Ground-state phase diagram of the hard-core lattice gas on the square lattice

The infinite square lattice consists of the integer points (x, y), with metric R² = x² + y². Each site has an occupation n = 0 or 1, and H = Σ V nᵢnⱼ − Σ μ nᵢ, counting each pair once, with couplings labelled by symmetry class. No two particles may form a pair of class 1, 2, 3, 4 or 5.

class | R² | example | pairs per site
1 | 1 | (0,0) to (1,0) | 2
2 | 2 | (0,0) to (1,1) | 2
3 | 4 | (0,0) to (2,0) | 2
4 | 5 | (0,0) to (2,1) | 4
5 | 8 | (0,0) to (2,2) | 2
6 | 9 | (0,0) to (3,0) | 2
8 | 13 | (0,0) to (3,2) | 4

Bound the ground-state energy per site, E₀, for all real V₆, V₈ and μ.

With spatial averages θ = ⟨n⟩ and P = ⟨nᵢnⱼ⟩, the energy per site is E = −μθ + 2V₆P₆ + 4V₈P₈. An inequality that holds in every state of a small cluster can be averaged over all the cluster's symmetry images. That makes it a linear constraint on these moments in any configuration, periodic or not. Below, a, b, c, … are the values on a cluster's sites, in order, and brackets give the classes of their pairs.

On the 5-site cluster a (0,0), b (1,0), c (2,0), d (3,1), e (0,3) [ab, ac, bc, bd, cd excluded; ae in class 6; ad, be in a further class 7, with R² = 10; ce, de in 8], L₁ = ⟨ad(1−e) + e(1−a)(1−b)(1−c)(1−d)⟩ = θ − P₆ − 2P₈ ≥ 0.
On the 12-site cluster a (−1,0), b (0,0), c (1,0), d (2,0), e (−1,1), f (0,1), g (1,1), k (2,1), l (−1,2), m (0,2), o (1,2), p (2,2), add these lines, whose means follow the arrows:
  −(a + b + c + d + f + g + l + m + o + p) → −10θ
  ad + lp − ek → P₆
  ap + dl → 2P₈
Over 22 allowed states the least sum is −1, so L₂ = 1 − 10θ + P₆ + 2P₈ ≥ 0.
On a (0,−1), b (1,−1), c (−1,0), d (0,0), e (1,0), f (2,0), g (−1,1), k (0,1), l (1,1), m (2,1), o (0,2), p (1,2), r (2,2), add:
  2r − (a + b + c + d + e + f + g + k + l + m + o + p) → −10θ
  ao + bp + cf + gm → 4P₆
  −2(ar + cr) → −4P₈
  ap + bo + cm + fg − 2(br + gr) → 0, in class 7
Over 26 allowed states the least sum is −1, so L₃ = 1 − 10θ + 4P₆ − 4P₈ ≥ 0.

These, with the obvious P₆ ≥ 0 and P₈ ≥ 0, enclose a polytope with 5 vertices. As E is linear, its least value at a vertex bounds E₀ from below.

vertex | k with Lₖ = 0 | θ | P₆ | P₈ | E
I | 1 | 0 | 0 | 0 | 0
II | 1, 2 | 1/9 | 1/9 | 0 | (2V₆ − μ)/9
III | 1, 2, 3 | 1/9 | 1/18 | 1/36 | (V₆ + V₈ − μ)/9
IV | 2, 3 | 1/10 | 0 | 0 | −μ/10
V | 1, 3 | 1/12 | 0 | 1/24 | (2V₈ − μ)/12

Periodic structures realize these:
I: the empty lattice.
II: particles only at (0,0), with periods (3,0), (0,3) (9-site 3×3 cell).
III: particles only where 3x − y ≡ 0 mod 9 (9-site cell).
IV: particles only where 3x − y ≡ 0 mod 10 (10-site √10×√10 cell).
V: particles only where 3x + 2y ≡ 0 mod 12 (12-site cell).

As all 5 are realized, the bound is always exact. A realized vertex is a ground state wherever no adjacent vertex (in brackets) is lower:
I: 2V₆ ≥ μ (II), μ ≤ 0 (IV), 2V₈ ≥ μ (V).
II: μ ≥ 2V₆ (I), V₈ ≥ V₆ (III), μ ≥ 20V₆ (IV).
III: V₆ ≥ V₈ (II), μ ≥ 10V₆ + 10V₈ (IV), 2V₈ + μ ≥ 4V₆ (V).
IV: μ ≥ 0 (I), 20V₆ ≥ μ (II), 10V₆ + 10V₈ ≥ μ (III), 10V₈ + μ ≥ 0 (V).
V: μ ≥ 2V₈ (I), 4V₆ ≥ 2V₈ + μ (III), 10V₈ + μ ≤ 0 (IV).

The last table starts from the box in which each moment has its own range, and admits the Lₖ by cluster size. It counts the region's vertices and those that a structure realizes. The searches whose results were kept took 0.2 s, with candidate clusters and inequalities already listed.

inequalities | vertices | realized | relative volume
none | 8 | 1 | 11100
up to 5 sites | 4 | 1 | 926
up to 12 sites | 4 | 3 | 1.14
up to 13 sites | 5 | 5 | 1.00